A strict-correlation bound on the ground state of three electrons hopping on 7 sites of a triangular lattice

A finite lattice model has three spin-½ electrons, at most two per site. Along two unit vectors at 60°, the sites are A (3,0), B (2,1), C (3,1), D (0,2), E (1,2), F (2,2), G (1,3):

      A
     B C
  D E F
     G

The softened Coulomb pair energy 180/(r + 1) is rounded to w = 90, 66, 60, 49 at squared distances r² = 1, 3, 4, 7. A pair on one site has w = 180. A trap 9r² around B gives the rounded site energies v = A 9, B 0, C 9, D 27, E 9, F 9, G 27. With n_i counting the particles on site i, the Hamiltonian is Ĥ = T + Σ v_i n_i + W, where W is the total repulsion and T hops with amplitude −t = −10 along the bonds AB, AC, BC, BE, BF, CF, DE, EF, EG, FG. E₀ is its lowest eigenvalue.

Bounds are rounded outwards (lower ones down, upper ones up). Gaps come from the printed numbers.

The pair energies are
    A   B   C   D   E   F   G
A 180  90  90  49  60  66  49
B     180  90  66  90  90  66
C         180  49  66  90  60
D             180  90  60  66
E                 180  90  90
F                     180  90
G                         180

Upper bounds. Without hopping, the best configuration (list of occupied sites) is ADF, with repulsion 49 + 66 + 60 = 175 and site energy 45, so E₀ ≤ 220. A trial vector from diagonalizing 147 states of least |S_z| gives E₀ ≤ 183.30, with ⟨n⟩ = A 0.66, B 0.30, C 0.37, D 0.77, E 0.27, F 0.44, G 0.18 (rounding makes them total 2.99). Gaps are relative to the 36.70 that hopping gains.

Lower bounds. For any potential u, Ĥ = (T + Σ (v_i + u_i) n_i) + (W − Σ u_i n_i). The first part describes free fermions, and is at least the sum of its lowest filled levels, which are rounded down here. The second is classical, and is at least its minimum over the 77 configurations.
1. Take u = 0. The filled levels sum to −2·25.10 − 1.74 = −51.94. The classical minimum is 164, at ADG. So E₀ ≥ 112.06 (gap 194%).
2. Take u = −v, which leaves bare hopping. The filled levels sum to −2·32.38 − 13.92 = −78.68. The classical minimum is 175 + 45 = 220, at ADF. So E₀ ≥ 141.32 (gap 114%).
3. Take the mean field of the trial occupations, Σ_{j≠i} w_ij ⟨n_j⟩ + 90⟨n_i⟩, rounded and shifted: u = (9, 44, 24, 0, 38, 28, 3). The filled levels sum to 2·2.77 + 15.63 = 21.17. The classical minimum is 205 − 68 = 137, at BCD. So E₀ ≥ 158.17 (gap 68%).
4. Maximize over u, which is Kohn–Sham theory with the strictly correlated functional, and round: u = (19, 49, 30, 0, 41, 30, 11). The filled levels sum to 2·8.59 + 21.31 = 38.49. The classical minimum is 205 − 79 = 126, at ABG (tied with ACE, ADF, AEF, BCD, BCE and BCG). So E₀ ≥ 164.49 (gap 51%).

Before u is rounded, mixtures of the free ground states and of the classical minima share one density, A 0.69, B 0.36, C 0.46, D 0.42, E 0.33, F 0.49, G 0.25 (uncertified). The determinant of the filled levels is itself a trial state, with energy at most 205.6. The gap of 18.81 has two sources: the trial vector lies 8.65 above step 4's sum of levels and 10.16 above its classical minimum. Eight of the vector's likeliest configurations are
configuration | repulsion W | Σu | W − Σu above its minimum | probability
ADF | 49 + 66 + 60 = 175 | 49 | 0 | 0.218
ACD | 90 + 49 + 49 = 188 | 49 | 13 | 0.075
ABD | 90 + 49 + 66 = 205 | 68 | 11 | 0.073
BCD | 90 + 66 + 49 = 205 | 79 | 0 | 0.069
CDF | 49 + 90 + 60 = 199 | 60 | 13 | 0.067
ADG | 49 + 49 + 66 = 164 | 30 | 8 | 0.064
AEF | 60 + 66 + 90 = 216 | 90 | 0 | 0.053
BDF | 66 + 90 + 60 = 216 | 79 | 11 | 0.049

Changing the hopping, with u optimized anew and each gap relative to that hopping's gain:
t | E₀ ≥, with u = 0 | E₀ ≥, best u | E₀ ≤ | gap
2 | 167.2 | 215.45 | 218.18 | 150%
5 | 148.6 | 198.63 | 209.01 | 94%
10 | 112.0 | 164.49 | 183.30 | 51%
20 | 35.2 | 88.65 | 116.51 | 27%
50 | −199.5 | −145.46 | −109.82 | 11%
200 | −1378.7 | −1323.51 | −1283.86 | 2.6%